Quantum Max Cut on a bipartite graph with 11 vertices and 20 edges

On 11 qubits, hᵢⱼ = (1 − SWAPᵢⱼ)/2 projects on a singlet. Bound the top eigenvalue λ of Σ hᵢⱼ over the 20 edges 1–2, 1–4, 1–10, 2–3, 2–7, 2–11, 3–4, 3–6, 4–5, 4–9, 5–6, 5–8, 6–7, 6–11, 7–8, 7–10, 8–9, 8–11, 9–10, 10–11.

Bounds are rounded outwards (lower ones down, upper ones up). Percentages come from the printed bounds, and the share of λ that the cut achieves is rounded down.

Any state's score bounds λ from below. A maximum cut, {1,3,5,7,9,11} | {2,4,6,8,10}, takes every edge, and scores 20/2 as a product state. Singlets on the matching 2–11, 3–6, 4–9, 5–8, 7–10 leave 1/4 on the other edges, and score 5 + 15/4 = 8.75.

From above, a star of d edges has Σh ≤ (d+1)/2, so the positive parts of 2⟨h⟩ − 1 form a fractional matching. Its dual, yᵢ + yⱼ ≥ 1 with y = 1 on {2,4,6,8,10} (0 elsewhere), gives λ ≤ (20 + 5)/2 = 12.5.

Squares of Hermitian operators are nonnegative, and expand by h² = h and {hᵢⱼ, hᵢₖ} = (hᵢⱼ + hᵢₖ − hⱼₖ)/2. Images are under the 16 symmetries generated by (1 3)(5 9)(6 10), (7 11) and (1 5)(2 6)(8 10).
  (5 − 2(h₁,₂ + h₂,₃ + h₂,₇ + h₂,₁₁))² = 25 − 10(h₁,₂ + h₂,₃ + h₂,₇ + h₂,₁₁) − 2(h₁,₃ + h₁,₇ + h₁,₁₁ + h₃,₇ + h₃,₁₁ + h₇,₁₁), weight 1, 4 images
  (5 − 2(h₁,₄ + h₃,₄ + h₄,₅ + h₄,₉))² = 25 − 10(h₁,₄ + h₃,₄ + h₄,₅ + h₄,₉) − 2(h₁,₃ + h₁,₅ + h₁,₉ + h₃,₅ + h₃,₉ + h₅,₉), weight 1
The weighted sum is ≥ 0, with constant 4×25 + 25 = 125. Dropping non-edges, each coefficient of −h should reach 10:
  8 edges like 1–2: 10
  1–4, 3–4, 4–5, 4–9: 10
  8 edges like 2–7: 10
So λ ≤ 125/10 = 12.5.

Diagonalization certifies 12.20597 ≤ λ ≤ 12.20598. Measured from the lower end, the stars are 2.4% off and these squares 2.4%. At level k of a hierarchy, a semidefinite program finds the best sum of squares of degree-k polynomials in Paulis or swaps:
  Pauli level 1 (12 moments): λ ≤ 20.0001, 64% off
  swap level 1 (125 moments): λ ≤ 12.2753, 0.57% off
  Pauli level 2 (125 moments, 0.1 s): λ ≤ 12.2532, 0.39% off
  swap level 1 plus products of two edges (520 moments, 1 s): λ ≤ 12.20598, <0.001% off

Uncertified ⟨h⟩ at swap level 1 (in brackets, the top eigenstate), for one edge of each symmetry class: 0.63 (0.62) on 1–2, 0.61 (0.61) on 1–4, 0.60 (0.60) on 2–7.

Total spin 11/2 scores 0. For each lower total spin S, the top eigenvalue, and its bound from swap level 1 with ⟨hS²⟩ = S(S+1)⟨h⟩ imposed:
  S = 9/2, irrep [10,1], dimension 11 − 1 = 10: x/2 ≈ 3.745, where x³ − 15x² + 68x − 88 = 0; bound 3.745
  S = 7/2, irrep [9,2], dimension 55 − 11 = 44: 6.866; bound 6.997
  S = 5/2, irrep [8,3], dimension 165 − 55 = 110: 9.361; bound 9.524
  S = 3/2, irrep [7,4], dimension 330 − 165 = 165: 11.131; bound 11.261
  S = 1/2, irrep [6,5], dimension 462 − 330 = 132: 12.206; bound 12.270
Only S = 1/2 has a bound reaching λ.

By the printed squares alone, the cut achieves 10/12.5 ≥ 80.0% of λ.